Two atoms in a one-dimensional trap with a point barrier

Atoms A and B of masses 4 and 3 move on a continuous line, each in a harmonic trap with ħ = ω = 1, at whose centre sits a fixed point barrier C. Pairs repel by gδ(x − x′), with g(AB) = 5, g(AC) = 3 and g(BC) = 1. E is the lowest level of odd parity.

Bounds are rounded outwards (lower ones down, upper ones up). Gaps come from the printed numbers.

In mass-scaled coordinates this is a plane oscillator, where a pair of reduced mass μ makes a δ line of strength γ = g√μ: 5√(12/7) = 6.5465 for AB, 3√4 = 6.0000 for AC and 1√3 = 1.7321 for BC. Each ordering fills a wedge of angle φ, with cos²φ = (12/7) × 4/4² = 3/7 (49.11°) for BAC, cos²φ = (12/7) × 3/3² = 4/7 (40.89°) for ABC and φ = 90° for ACB. Free levels are 2, 2, 4, 4, 4, 4, 6, 6, …, and hard cores on all three pairs give 1 + 180°/90.00° in ACB, so 2 ≤ E ≤ 3.

In the free states with (1, 0) and (0, 1) quanta along and across AB, √π V = 6.5465 × [[1, 0], [0, 0]] + 6.0000 × [[3/7, 0.4949], [0.4949, 4/7]] + 1.7321 × [[4/7, −0.4949], [−0.4949, 3/7]] ≈ [[10.108, 2.112], [2.112, 4.171]], with eigenvalues 3.496 and 10.783, so first order estimates 2 + 3.496/√π = 3.972, beyond even the hard-core value.

Weinstein weakens each line by letting it act on only n Hermite modes. With G their free resolvent, each negative eigenvalue of 1/γ + G(ε) is a level lifted above ε. Take ε = 2.67 and the mode x exp(−x²/2), which leaves 1.17 for the motion across. On one line G = Γ(−0.335)/2Γ(0.165) = −0.3601. Between lines whose directions differ by θ, √π G = Σⱼ C(2j, j) 4⁻ʲ cos²ʲ⁻¹θ (cos²θ − 2j sin²θ)/(2j + 2 − ε):
AB and AC, θ = 49.11°: √(3/7) × [−1/0.67 − (5/14)/1.33 − (117/392)/3.33 − (135/784)/5.33 − 0.0892/7.33 + …], so the whole series gives G = −0.7029
AB and BC, θ = 40.89°: √(4/7) × [−1/0.67 − (1/7)/1.33 − (12/49)/3.33 − (10/49)/5.33 − (50/343)/7.33 + …], so G = −0.7481
AC and BC, θ = 180° − 90.00°: G = 0 at a right angle.
On AB, AC and BC, 1/γ + G = [[0.1528 − 0.3601, −0.7029, −0.7481], [−0.7029, 0.1667 − 0.3601, 0], [−0.7481, 0, 0.5774 − 0.3601]], with eigenvalues −1.14, −0.0087 and 0.966. Of two free levels under 2.67, none can stay, so E ≥ 2.67. At 2.72, [[−0.139, −0.669, −0.706], [−0.669, −0.125, 0], [−0.706, 0, 0.286]] lifts one of two, too few.

Rayleigh–Ritz with polynomials in each wedge's polar coordinates gives upper bounds. Gaps are relative to the shift from 2, about 0.678.
n | trial functions | lower | upper | gap | time
1 | 6 | 2.67 | 2.85 | 27% | 70 ms
2 | 18 | 2.6778 | 2.6832 | 0.80% | 80 ms
4 | 60 | 2.67824 | 2.67842 | 0.027% | 90 ms
8 | 126 | 2.678351 | 2.678390 | 0.0058% | 0.15 s
16 | 270 | 2.6783784 | 2.6783871 | 0.0013% | 0.28 s
32 | 432 | 2.6783849 | 2.6783871 | 0.00032% | 0.74 s
So 2.6783849 ≤ E ≤ 2.6783871. Eight modes give 2.544 without AB (whose trial ⟨V⟩ is 0.005), 2.162 without AC (whose trial ⟨V⟩ is 0.066) and 2.287 without BC (whose trial ⟨V⟩ is 0.162).

The same methods enclose the other low levels of this symmetry.
level | free | bounds (lower at n = 8) | all cores hard
second | 2 | [4.028739, 4.028816] | 1 + 180°/49.11° ≈ 4.665 in BAC
third | 4 | [4.469359, 4.469373] | 3 + 180°/90.00° ≈ 5.000 in ACB
fourth | 4 | [4.645234, 4.645330] | 1 + 360°/90.00° ≈ 5.000 in ACB
fifth | 4 | [4.987165, 4.987167] | 1 + 180°/40.89° ≈ 5.402 in ABC
sixth | 4 | [5.93173, 5.93213] | 3 + 180°/49.11° ≈ 6.665 in BAC

Scaling all couplings:
g(AB), g(AC), g(BC) | lower at n = 16 | upper
0.5, 0.3, 0.1 | 2.1645465 | 2.1645468
2.5, 1.5, 0.5 | 2.5034849 | 2.5034893
10, 6, 2 | 2.815098 | 2.815109
50, 30, 10 | 2.9589819 | 2.9589849